Proving Temple's hypothesis for ¹Σ⁺, ³Σ⁺ and ³Π in BHe₂⁷⁺ (line with spacings R and 2R, R = 0.8 bohr)

Two electrons move in the continuum around fixed nuclei: B, He(1) and He(2) lie on a line in that order, with spacings R and 2R, where R = 0.8. In atomic units Ĥ = h₁ + h₂ + 1/r₁₂, with h = −∇²/2 − 5/r_B − 2/r_He(1) − 2/r_He(2). Energies omit the nuclear repulsion, 10/0.8 + 4/1.6 + 10/2.4 ≈ 19.167. The point group is C∞v, of whose rotations about the z axis only multiples of 45° are used to sort the states. In each of the sectors ¹Σ⁺ (totally symmetric), ³Σ⁺ and ³Π (transforming like x), the levels are E₀ ≤ E₁ ≤ …, with each multiplet counted once. How much repulsion must a bound on E₁ keep for Temple's inequality to bound E₀?

Bounds are rounded outwards (lower ones and ρ down, upper ones up). Gaps and widths come from the printed numbers, and the gaps are rounded up.

For a normalized ψ of K symmetrized correlated Gaussians, λ = ⟨Ĥ⟩ is an upper bound and r = (Ĥ − λ)ψ is the residual. If λ < ρ ≤ E₁, then (Ĥ − E₀)(Ĥ − ρ) ≥ 0, which gives Temple's E₀ ≥ λ − ‖r‖²/(ρ − λ). Even with half its kinetic energy, h is certified to stay above −32. So with T the electrons' kinetic energy and any s > 0, Ĥ + c ≥ (T + s)/2 for c = 64 + s/2. Dividing the product by Ĥ + c discounts the residual's short wavelengths, and gives the weighted bound E₀ ≥ λ − μ(ρ + c)/(ρ − λ) for a certified μ ≥ 2⟨r|(T + s)⁻¹|r⟩. Both norms are rounded up far enough to cover the rounding of λ.

The states of h below −2.53 are counted by the eigenvalues above 1 of its Birman–Schwinger kernel. Expanding that in 1518 Sturmians, with a bound on the rest, shows that eigenvalue number 19 is at most 0.963, so there are only 18: 8×σ + 4×π + δ. Gaussian orbitals |i⟩ approximate those, and 5×σ + 2×π more, marked °, allow for correlation. Bounds on their residuals prove h ≥ Σ eᵢ|i⟩⟨i| − 2.53(1 − P), where P projects on all 27. These are the main ones used below, with their radius about the centre of charge, their mean inverse distance from each kind of centre (which shows where they sit) and their e:

orbital | √⟨r²⟩ | ⟨1/r_B⟩ | ⟨1/r_He(1)⟩ | ⟨1/r_He(2)⟩ | e
1σ | 0.767 | 4.96 | 1.31 | 0.42 | −15.890
2σ | 0.648 | 1.49 | 2.56 | 0.60 | −8.228
1π | 1.07 | 1.37 | 1.10 | 0.45 | −5.956
3σ | 1.58 | 0.67 | 0.82 | 1.63 | −5.463
4σ | 1.5 | 1.24 | 0.74 | 0.65 | −5.209
2π | 1.5 | 0.77 | 0.83 | 0.61 | −3.881
5σ | 1.5 | 0.91 | 1.05 | 0.56 | −3.836
6σ | 1.7 | 0.77 | 0.88 | 1.01 | −3.576
3π | 2.1 | 0.67 | 0.64 | 0.37 | −3.106
7σ | 2.6 | 0.59 | 0.51 | 0.39 | −2.789
4π | 2.2 | 0.56 | 0.56 | 0.66 | −2.701
5π° | 1.2 | 1.87 | 1.32 | 0.46 | −1.240
10σ° | 1.6 | 1.64 | 1.18 | 1.95 | −1.121
6π° | 1.5 | 1.68 | 1.21 | 0.42 | −1.016
12σ° | 1.3 | 1.53 | 1.51 | 2.15 | −0.186

Without repulsion a configuration has its bare energy, the sum of its e. A state with an electron outside P is only known to lie above −15.890 − 2.53 = −18.420, a ceiling on every bound from these orbitals. Bazley's projection restores part of the repulsion: by Cauchy–Schwarz, 1/r₁₂ is at least the operator that is (Q r₁₂ Q)⁻¹ on a set Q of configurations and 0 elsewhere, so that replacement lowers every level. A bound is set either by an eigenvalue of the matrix inside Q or by something left outside. Q starts from the lowest two configurations. Each later step adds the lowest one outside if that holds the bound down, and otherwise the one that gains most at that step. The first few give a certificate: with their bare energies D on a diagonal and a rounded matrix M ≥ Q r₁₂ Q, completing squares in D + M⁻¹ − x leaves as many negative ones as there are eigenvalues below x. That is done with the exact M⁻¹ and shown rounded, without terms under 0.0005, and rounding M and x can leave it a little below the table's row for the same configurations. The conclusions use each table's last row, and not these short certificates. Each table also shows how far below λ the two bounds on E₀ fall with that ρ, rounded up.

¹Σ⁺ has 13·14/2 (σ⊗σ) + 6·7/2 (π⊗π) + 1·2/2 (δ⊗δ) = 113 configurations. With K = 128 (16 s), λ = −28.8432679, ‖r‖² = 3.43, s = 20, c = 74 and μ = 6.56×10⁻⁶.

added to Q | its bare energy | ρ set by | ρ | ρ − λ | Temple gap | weighted gap
nothing |  | 1σ 2σ | −24.118 | 4.7252679 | 0.726 | 0.0000693
(1σ)² | −15.890 − 15.890 = −31.780 | 1σ 2σ | −24.118 | 4.7252679 | 0.726 | 0.0000693
1σ 2σ | −15.890 − 8.228 = −24.118 | Q's matrix | −22.961 | 5.8822679 | 0.584 | 0.0000570
1σ 6σ | −15.890 − 3.576 = −19.466 | Q's matrix | −22.935 | 5.9082679 | 0.581 | 0.0000567
1σ 3σ | −15.890 − 5.463 = −21.353 | Q's matrix | −22.903 | 5.9402679 | 0.578 | 0.0000565
1σ 10σ° | −15.890 − 1.121 = −17.011 | Q's matrix | −22.878 | 5.9652679 | 0.575 | 0.0000563
1σ 12σ° | −15.890 − 0.186 = −16.076 | Q's matrix | −22.849 | 5.9942679 | 0.573 | 0.0000560
all 113 |  | Q's matrix | −22.754 | 6.0892679 | 0.564 | 0.0000553

Dropping the repulsion already gives ρ > λ. For the first three, with x = −22.936:

rows of M | rows of M⁻¹, to four decimals | diagonal of D + M⁻¹ − x
0.443  −0.096  −0.037 | 2.3207  0.2649  0.0708 | −6.5233
−0.096  0.892  −0.191 | 0.2649  1.1756  0.1215 | −0.0064
−0.037  −0.191  1.928 | 0.0708  0.1215  0.5321 | 4.0021

The quadratic form is about −6.523(v₁ − 0.041v₂ − 0.011v₃)² + 4.003(v₃ + 0.031v₂)² + 0.0005v₂². Outside Q nothing is below 1σ 3σ at −21.353, so E₁ ≥ −22.936, against the table's −22.935.

³Σ⁺ has 13·12/2 (σ⊗σ) + 6·5/2 (π⊗π) = 93 configurations. With K = 256 (47 s), λ = −22.945042, ‖r‖² = 2.13, s = 20, c = 74 and μ = 1.12×10⁻⁵.

added to Q | its bare energy | ρ set by | ρ | ρ − λ | Temple gap | weighted gap
nothing |  | 1σ 3σ | −21.353 | 1.592042 | 1.34 | 0.000371
1σ 2σ | −15.890 − 8.228 = −24.118 | 1σ 3σ | −21.353 | 1.592042 | 1.34 | 0.000371
1σ 3σ | −15.890 − 5.463 = −21.353 | 1σ 4σ | −21.099 | 1.846042 | 1.16 | 0.000321
1σ 4σ | −15.890 − 5.209 = −21.099 | Q's matrix | −20.848 | 2.097042 | 1.02 | 0.000284
1σ 6σ | −15.890 − 3.576 = −19.466 | Q's matrix | −20.835 | 2.110042 | 1.01 | 0.000283
1σ 5σ | −15.890 − 3.836 = −19.726 | Q's matrix | −20.825 | 2.120042 | 1.01 | 0.000281
1σ 7σ | −15.890 − 2.789 = −18.679 | Q's matrix | −20.823 | 2.122042 | 1.01 | 0.000281
all 93 |  | Q's matrix | −20.804 | 2.141042 | 0.995 | 0.000279

Dropping the repulsion already gives ρ > λ. For the first three, with x = −20.849:

rows of M | rows of M⁻¹, to four decimals | diagonal of D + M⁻¹ − x
0.962  −0.196  0.028 | 1.0611  0.1075  0.0112 | −2.2079
−0.196  1.977  −0.412 | 0.1075  0.5523  0.1718 | 0.0483
0.028  −0.412  1.307 | 0.0112  0.1718  0.8190 | 0.5690

The quadratic form is about −2.208(v₁ − 0.049v₂ − 0.005v₃)² + 0.569(v₃ + 0.303v₂)² + 0.0013v₂². Outside Q nothing is below 1σ 5σ at −19.726, so E₁ ≥ −20.849, against the table's −20.848.

³Π has 13·6 (σ⊗π) + 6·1 (π⊗δ) = 84 configurations. With K = 256 (73 s), λ = −20.67749, ‖r‖² = 3.48, s = 20, c = 74 and μ = 3.01×10⁻⁵. This ψ also reaches ³Φ, which Bazley's bound puts above −18.420.

added to Q | its bare energy | ρ set by | ρ | ρ − λ | Temple gap | weighted gap
nothing |  | 1σ 2π | −19.771 | 0.90649 | 3.84 | 0.00181
1σ 1π | −15.890 − 5.956 = −21.846 | 1σ 2π | −19.771 | 0.90649 | 3.84 | 0.00181
1σ 2π | −15.890 − 3.881 = −19.771 | Q's matrix | −19.151 | 1.52649 | 2.28 | 0.00109
1σ 5π° | −15.890 − 1.240 = −17.130 | Q's matrix | −19.130 | 1.54749 | 2.25 | 0.00107
1σ 4π | −15.890 − 2.701 = −18.591 | Q's matrix | −19.105 | 1.57249 | 2.22 | 0.00106
1σ 6π° | −15.890 − 1.016 = −16.906 | Q's matrix | −19.102 | 1.57549 | 2.21 | 0.00105
1π 6σ | −5.956 − 3.576 = −9.532 | Q's matrix | −19.101 | 1.57649 | 2.21 | 0.00105
all 84 |  | Q's matrix | −19.091 | 1.58649 | 2.20 | 0.00105

Dropping the repulsion already gives ρ > λ. For the first three, with x = −19.131:

rows of M | rows of M⁻¹, to four decimals | diagonal of D + M⁻¹ − x
0.977  −0.182  −0.052 | 1.0522  0.1287  0.0870 | −1.6628
−0.182  1.668  −0.267 | 0.1287  0.6414  0.1738 | 0.0014
−0.052  −0.267  1.024 | 0.0870  0.1738  1.0263 | 3.0273

The quadratic form is about 3.027(v₃ + 0.029v₁ + 0.057v₂)² − 1.665(v₁ − 0.074v₂)² + 0.0006v₂². Outside Q nothing is below 1σ 3π at −18.996, so E₁ ≥ −19.131, against the table's −19.130.

Below, E₀ is enclosed by λ and the smallest gap. Separate Ritz calculations bound E₁ from above. The width of E₀'s enclosure is given relative to the ionization energy (the ion's ground energy, from a separate trial function, less this level's upper bound: −15.888 + 28.843 = 12.955 for ¹Σ⁺, −15.888 + 22.945 = 7.057 for ³Σ⁺, −15.888 + 20.677 = 4.789 for ³Π).

sector | leading configurations of E₀ → E₁ (uncertified) | E₀ | width | E₁ | E₁ − E₀
¹Σ⁺ | (1σ)² (98%) → 1σ 2σ (97%) | [−28.8433232, −28.8432679] | 0.00043% | [−22.754, −22.674] | [6.089, 6.170]
³Σ⁺ | 1σ 2σ (99%) → 1σ 3σ (89%) | [−22.945321, −22.945042] | 0.0040% | [−20.804, −20.795] | [2.141, 2.151]
³Π | 1σ 1π (98%) → 1σ 2π (95%) | [−20.67854, −20.67749] | 0.022% | [−19.091, −19.059] | [1.586, 1.620]

The second Ritz value of ψ's Gaussians, −22.651 in ¹Σ⁺ and −20.787 in ³Σ⁺, is above E₁ and would be a false ρ. The lowest triplet is ³Σ⁺, as the same methods give ³Π ≥ −20.67854, ³Δ ≥ −18.638 and at least −18.420 in every other sector.